Gap of a valence-bond solid of spins 2 and 5/2

An infinite chain repeats the sites A, B, C, D, of spins 2, 2, 5/2, 5/2. H = Σhᵢ has 2P(4) on AB, 2P(5/2) + P(7/2) + P(9/2) on BC, P(4) + P(5) on CD and 3P(5/2) + 3P(7/2) + 3P(9/2) on DA, where P(J) projects two neighbours on total spin J. Bound the bulk gap Δ.

All bounds are rounded outwards (lower ones down, upper ones up). The percentage width comes from the printed bounds, as does the percentage after “at least”, which is rounded down.

The ground state Ω has n = 1, 3, 2, 3 spin-½ singlets on AB, BC, CD, DA, which caps J at 3, 3/2, 3, 3/2, and is unique by the AKLT argument. With x = Sᵢ·Sᵢ₊₁:
AB: J = 0, 1, 2, 3, 4 has x = −6, −5, −3, 0, 4, so h = (x + 6)(x + 5)(x + 3)x/1260
BC: J = 1/2, 3/2, 5/2, 7/2, 9/2 has x = −7, −11/2, −3, 1/2, 5, so h = (x + 7)(2x + 11)(30x² − 181x + 195)/10080
CD: J = 0, 1, 2, 3, 4, 5 has x = −35/4, −31/4, −23/4, −11/4, 5/4, 25/4, so h = −(4x + 35)(4x + 31)(4x + 23)(4x + 11)(8x − 55)/29030400
DA: J = 1/2, 3/2, 5/2, 7/2, 9/2 has x = −7, −11/2, −3, 1/2, 5, so h = (x + 7)(2x + 11)(6x² − 41x + 75)/1680

Upper bounds. The single mode ΣuᵢSᵢᶻΩ is orthogonal to Ω. Sᵢᶻ raises a bond's total spin J by at most 1, so the bond costs K|uᵢ − uᵢ₊₁|², with K the product of the top J's probability, the mean squared matrix element and the first penalty. Correlations are ⟨SᵢᶻSⱼᶻ⟩ = (Sᵢ+1)(Sⱼ+1)/3 times −n/(n+2) for each bond between.
bond | J: probability | squared element | K | −n/(n+2)
AB | 0: 1/10, 1: 27/100, 2: 7/20, 3: 7/25 | 3 → 4: 3/7 | 6/25 | −1/3
BC | 1/2: 8/15, 3/2: 7/15 | 3/2 → 5/2: 6/5 | 28/25 | −3/5
CD | 0: 1/8, 1: 63/200, 2: 7/20, 3: 21/100 | 3 → 4: 20/21 | 1/5 | −1/2
DA | 1/2: 8/15, 3/2: 7/15 | 3/2 → 5/2: 6/5 | 42/25 | −3/5
For uᵢ = (−1)ⁱ a cell has energy 324/25 and squared norm 5383/141, so Δ ≤ 0.340. Multiplying uᵢ by 1, 0, −5, −4 on A, B, C, D changes these to 1489/25 and 39781/188, so Δ ≤ 0.282. Optimizing a plane wave that alters Ω's matrix-product tensors on 1, 2, 3 sites (27, 152, 632 parameters, 3 s) gives Δ ≤ 0.196, 0.163, 0.158 at a phase per cell of 0. On 2 sites, waves with Sᶻ = 0, 1, 2 give 0.163, 0.163, 0.497.

On three sites the penalized spins of the two bonds overlap by 6j symbols. The lowest sectors of h₁ + h₂ with several states in which both bonds can be penalized:
sites | total spin | bond spins | overlaps | least nonzero level
ABC | 3/2 | 4 × 5/2,7/2 | [[3√30/70,√10/70]] | 245E³ − 1225E² + 1905E − 924 = 0, E = 0.9948
ABC | 5/2 | 4 × 5/2,7/2,9/2 | [[9√15/70,8√5/105,1/42]] | (E − 1)(490E³ − 2450E² + 3405E − 1416) = 0, E = 0.8230
ABC | 7/2 | 4 × 5/2,7/2,9/2 | [[3√11/14,√66/21,√15/42]] | (E − 1)(98E³ − 490E² + 555E − 132) = 0, E = 0.3251
BCD | 2 | 5/2,7/2,9/2 × 4 | [[9√15/70], [8√5/105], [1/42]] | (E − 1)(980E³ − 3920E² + 4385E − 1416) = 0, E = 0.5802
BCD | 3 | 5/2,7/2,9/2 × 4,5 | [[3√10/14,√165/42], [13√2/42,√33/63], [√22/42,√3/126]] | 57624E⁵ − 345744E⁴ + 730786E³ − 681884E² + 266937E − 27720 = 0, E = 0.1570
BCD | 4 | 5/2,7/2,9/2 × 4,5 | [[√22/14,√77/14], [3√10/14,√35/21], [3√2/14,√7/42]] | 8232E⁴ − 49392E³ + 101710E² − 85876E + 25311 = 0, E = 0.7159
CDA | 2 | 4 × 5/2,7/2,9/2 | [[9√15/70,8√5/105,1/42]] | (E − 3)²(245E² − 980E + 531) = 0, E = (70 − √2245)/35
CDA | 3 | 4,5 × 5/2,7/2,9/2 | [[3√10/14,13√2/42,√22/42], [√165/42,√33/63,√3/126]] | (E − 3)(686E⁴ − 5488E³ + 13517E² − 10164E + 1485) = 0, E = 0.1909
CDA | 4 | 4,5 × 5/2,7/2,9/2 | [[√22/14,3√10/14,3√2/14], [√77/14,√35/21,√7/42]] | (E − 3)(E − 4)(98E² − 392E + 253) = 0, E = (28 − √278)/14
DAB | 3/2 | 5/2,7/2 × 4 | [[3√30/70], [√10/70]] | (E − 3)(35E² − 175E + 198) = 0, E = 1.730
DAB | 5/2 | 5/2,7/2,9/2 × 4 | [[9√15/70], [8√5/105], [1/42]] | (E − 3)²(245E² − 1225E + 1062) = 0, E = 1.116
DAB | 7/2 | 5/2,7/2,9/2 × 4 | [[3√11/14], [√66/21], [√15/42]] | (E − 3)²(49E² − 245E + 99) = 0, E = (35 − √829)/14
Over all sectors, listed or not, the nonzero levels are at least 0.325 on ABC; 0.1569 on BCD; 0.1909 on CDA; 0.4434 on DAB. As H² ≥ Σ(hᵢ + hᵢ₊₁)² − Σhᵢ², and h² is at most its largest weight times h, H² ≥ γH holds with γ, set by DA, equal to 0.1909 + 0.4434 − 3, which is not positive.

Lower bounds. Let εₘ be the least nonzero level of m consecutive terms with open ends. Terms more than 1 apart commute, so their products are ≥ 0, and ‖h‖ ≤ 3. Squaring the block and adding its translates, as Knabe did, then gives Δ ≥ (mεₘ − 3)/(m − 1), which no length below makes positive. More flexibly, a semidefinite program makes Σᵢⱼhᵢhⱼ/(m − |i − j|) − γΣhᵢ/m + Y⊗1 − 1⊗Y ≥ 0 on the block, where Y acts on the excited states of m − 1 terms, within each total spin. Over all translates Y cancels and only distant products are missing, so H² ≥ γH and Δ ≥ γ.
m | largest matrix | εₘ ≥ | its total spin and sites | unknowns in Y | γ | seconds
2 | 5 | 0.1569 | 3, BCD | 9 | fails (≈ −1.2) | 0.09
3 | 20 | 0.1489 | 1, BCDA | 172 | fails (≈ −0.036) | 0.4
4 | 95 | 0.1665 | 3, ABCDA | 3354 | 0.124 | 11
5 | 470 | 0.1712 | 3/2, DABCDA | – | not run | 2

What mattered at m = 4. Each version of that inequality is limited by a worst block state (uncertified), whose products at distance 0, 1, … add up to about the best γ, in units of its energy. With Y = 0 it has 11, 51, 22, 16% of its energy on successive terms, whereas Y forces equal shares, on average over where the block starts.
version | % of its energy in the leading parts of h | products by distance | γ
Y = 0 | CD(4): 48, DA(5/2): 19, AB(4): 16, BC(5/2): 10, the rest: 7 | 1.704, −2.160, 0.261, 0.008 | none
no products beyond distance 1 | CD(4): 34, AB(4): 25, DA(5/2): 16, BC(5/2): 14, the rest: 11 | 1.808, −2.133 | none
full | CD(4): 55, BC(5/2): 15, AB(4): 13, DA(5/2): 11, the rest: 6 | 1.540, −1.635, 0.209, 0.011 | 0.124

So 0.124 ≤ Δ ≤ 0.158, a width of 22% of the upper bound. The bound from the best explicit u above is too high by at least 78%.